How low can the lattice energy of rigid-ion KVS₃ be, over all crystal structures?

Ions are modelled as classical hard spheres with central point charges: K⁺ of radius 1.4 Å, V⁵⁺ of radius 0.45 Å and S²⁻ of radius 1.85 Å. Two ions that don't overlap have the energy Z_i Z_j/r, with r in Å, so the unit is e²/(4πε₀ Å), about 14.4 eV. The radii only define a model, which needn't reproduce a real compound. Bound E₀, the infimum of the Ewald energy per formula unit over all periodic arrangements with the composition KVS₃, at any density and with any cell.

Bounds are rounded outwards (lower ones down, upper ones up). Gaps come from the printed bounds.

Onsager spreads each charge over its ion's surface. By Newton's theorem no pair energy changes, and the total with the self-energies Z²/(2R) is a nonnegative field energy. So E₀ ≥ −(1/1.4 + 25/0.45 + 12/1.85)/2 ≈ −(0.7143 + 55.5556 + 6.4865)/2 ≥ −31.4. Shells of like sign may overlap, since that only lowers their repulsion. So the cations' shells can grow by δ if the anions' shrink by δ. The best δ solves 1/(1.4 + δ)² + 25/(0.45 + δ)² = 12/(1.85 − δ)², and δ = 0.91 gives E₀ ≥ −(1/2.31 + 25/1.36 + 12/0.94)/2 ≈ −(0.4329 + 18.3824 + 12.766)/2 ≥ −15.80.

The contact distances are K–K 2.8, K–V 1.85, K–S 3.25, V–V 0.9, V–S 2.3, S–S 3.7, and the radius ratios are 0.76 and 0.24. Each structure type (or its antitype) below has its free parameters tuned within a range and is shrunk until ions touch. Only the nearest shells are listed.
type | S around K | S around V | touching, to 0.5% | volume (Å³) | E, at most
tilted perovskite (c/a = 2.49) | 3 at 3.25, 6 at 3.70 | 6 at 2.62, 6 at 5.53 | K–S, S–S | 139 | −11.20
cubic perovskite | 12 at 3.70, 24 at 6.41 | 6 at 2.62, 24 at 5.85 | S–S | 143 | −11.18
ilmenite (c/a = 3.5) | 6 at 3.25–3.26, 3 at 4.81 | 3 at 2.30, 3 at 3.21 | K–S, V–S, S–S | 152 | −11.04
BaNiO₃ (c/a = 0.7) | 6 at 4.27, 6 at 4.42 | 6 at 2.63, 6 at 5.09 | S–S | 207 | −9.94
The first is R-3c (hexagonal axes) with a = 7.279 and c/a = 2.49, K at (0, 0, 1/4), V at (0, 0, 0), S at (0.447, 0, 1/4).
The tilted perovskite type lies 4.6 above the better smearing bound. No shells overlap in it, so all of that is field energy.

More generally, replace each pair energy by a smooth h_ij(r) that is no larger beyond contact. If the matrix of Fourier transforms ĥ_ij(k) is positive semidefinite, the sum of h over all pairs and self-pairs is a sum of squares over k, so E₀ ≥ −[h_KK(0) + h_VV(0) + 3h_SS(0)]/2. A semidefinite program takes h_ij as a Gaussian-smoothed pair energy plus a polynomial in r² times a Gaussian, and interval arithmetic verifies it. Its dual is the relaxed optimum, a set of neighbour shells (uncertified, and counted only above 0.02 neighbours) that no crystal need have. Gaps are relative to the best lattice energy found.
method | S touching K | S touching V | h_KK(0), h_VV(0), h_SS(0) | lower bound | gap | seconds (per Gaussian width)
ionic radii | – | – | 0.714, 55.556, 2.162 | −31.4 | 180% | –
shifted radii | – | – | 0.4329, 18.3824, 4.2553 | −15.80 | 41% | –
degree 3 | 1.04 | 6.24 | 0.351, 12.917, 4.181 | −12.91 | 15% | 1.6
degree 7 | 1.04 | 5.71 | 0.345, 12.758, 4.002 | −12.56 | 12% | 3.3
degree 15 | 1.08 | 5.66 | 0.345, 12.786, 3.976 | −12.53 | 12% | 6.2
degree 23 | 1.08 | 5.66 | 0.345, 12.785, 3.976 | −12.53 | 12% | 8.3
So −12.53 ≤ E₀ ≤ −11.20.

nearest shells | relaxed optimum | tilted perovskite type
K around K | 6.92 at 7.69, 6.41 at 9.46 | 6 at 5.18, 6 at 7.28
V around K | 1.28 at 5.42, 0.39 at 8.47 | 6 at 4.47, 2 at 4.53
S around K | 1.08 at 3.25, 3.69 at 5.94 | 3 at 3.25, 6 at 3.70
V around V | 7.55 at 4.53, 7.04 at 5.63 | 6 at 5.18, 6 at 7.28
S around V | 5.66 at 2.30, 26.5 at 4.99 | 6 at 2.62, 6 at 5.53
S around S | 12.2 at 3.70, 15 at 5.74 | 8 at 3.70, 2 at 4.67
Without the hard cores between like charges, the bound falls to −14.15, and the optimum has S–S pairs at 2.50.